Two electrons in a tilted box, in one dimension

Two electrons (ħ = m = 1) move in the continuum between hard walls at x = ±5, in the potential v(x) = 0.2x. They have the softened Coulomb repulsion w(r) = 0.5/√(r² + 0.0625). E is the lowest singlet, and E′ the lowest triplet.

Bounds, including those on w, one-electron levels and Onsager's cost, are rounded outwards (lower ones down, upper ones up). Gaps come from the printed numbers.

The lowest one-electron levels are:
orbital | free wavenumber | energy to first order in v | certified at least
1 | (1/10)π | 0.049 + 0 | −0.366
2 | (1/5)π | 0.197 + 0 | 0.109
3 | (3/10)π | 0.444 + 0 | 0.500
4 | (2/5)π | 0.790 + 0 | 0.870
5 | (1/2)π | 1.234 + 0 | 1.296
Dropping w gives E ≥ −2 × 0.366 = −0.732, and w ≥ w(10) ≥ 0.049 raises that to −0.683.

Onsager: w is positive definite, so the two electrons with countercharges 0.6 and 0.5 at −3.5 and −1.5 have energy ≥ 0, self-terms included. In place of their repulsion, v gains 0.6w(|x + 3.5|) + 0.5w(|x + 1.5|), at a cost of ½(2 + 0.6² + 0.5²)w(0) + 0.3w(2) ≤ 2.685. The new levels give E ≥ 2 × 0.359 − 2.685 = −1.967, worse than dropping w.

A preliminary trial state gives E ≤ −0.16. Bazley's inequality w ≥ P[P(w + c)⁻¹P]⁻¹P − c holds for any projection P and shift c > 0. If P keeps the orbital products with energy under the cutoff −0.16 + c, all others stay at or above −0.16, and a finite matrix gives the bound. For the orbitals (1,1) alone, ⟨w⟩ ≈ 0.741 would become 1/1.198 − 0.3 ≈ 0.535 at c = 0.3. The cutoff 0.14 keeps (1,1), (1,2) and (1,3), where 1/(w + 0.3) ≈ [[1.198, −0.209, 0.066], [−0.209, 1.458, −0.450], [0.066, −0.450, 1.877]]. From unrounded entries and orbital energies, H becomes [[−0.174, 0.123, −0.001], [0.123, 0.203, 0.178], [−0.001, 0.178, 0.410]], which gives −0.216. The best trial state's main configurations in the first eight orbitals have these uncertified weights.
orbitals | energy | in that matrix's lowest state | in the best trial state
(1,1) | −2 × 0.366 = −0.732 | 0.8924 | 0.7566
(1,2) | −0.366 + 0.109 = −0.257 | 0.0994 | 0.1557
(2,2) | 2 × 0.109 = 0.218 | left out | 0.0444
(1,3) | −0.366 + 0.500 = 0.134 | 0.0082 | 0.0224
(2,3) | 0.109 + 0.500 = 0.609 | left out | 0.0065
(1,4) | −0.366 + 0.870 = 0.504 | left out | 0.0064
(1,5) | −0.366 + 1.296 = 0.930 | left out | 0.0022
all others | – | under 0.0005 | 0.0058

Rayleigh–Ritz gives upper bounds, and gaps are relative to w's effect, 0.570.
c | cutoff | states | lower | upper | gap | time
0.3 | 0.14 | 3 | −0.22 | −0.08 | 25% | 40 ms
1.5 | 1.34 | 9 | −0.173 | −0.150 | 4.0% | 40 ms
3 | 2.84 | 22 | −0.1661 | −0.1583 | 1.4% | 40 ms
10 | 9.84 | 76 | −0.16271 | −0.16171 | 0.18% | 50 ms
30 | 29.84 | 233 | −0.162335 | −0.162256 | 0.014% | 0.10 s
At the fixed cutoff 9.84, c = 0.5 gives −0.16916, c = 5 gives −0.16353, c = 10 gives −0.16271 and c = 11 gives only the omitted states' 9.84 − 11 = −1.16. Altogether −0.162335 ≤ E ≤ −0.162256.

The same method encloses the other state.
state | bound without w | main orbitals and weight | lower | upper | minus E
lowest triplet | −0.257 | (1,2), 97% | −0.0305792 | −0.0305737 | [0.1316768, 0.1317613]

Other repulsions give:
w | E | E′ − E
0.05/√(r² + 0.0625) | [−0.65819, −0.65817] | [0.42668, 0.42671]
0.125/√(r² + 0.0625) | [−0.55563, −0.55560] | [0.35966, 0.35970]
0.25/√(r² + 0.0625) | [−0.40225, −0.40219] | [0.26359, 0.26366]
0.75/√(r² + 0.0625) | [0.00514, 0.00522] | [0.06423, 0.06432]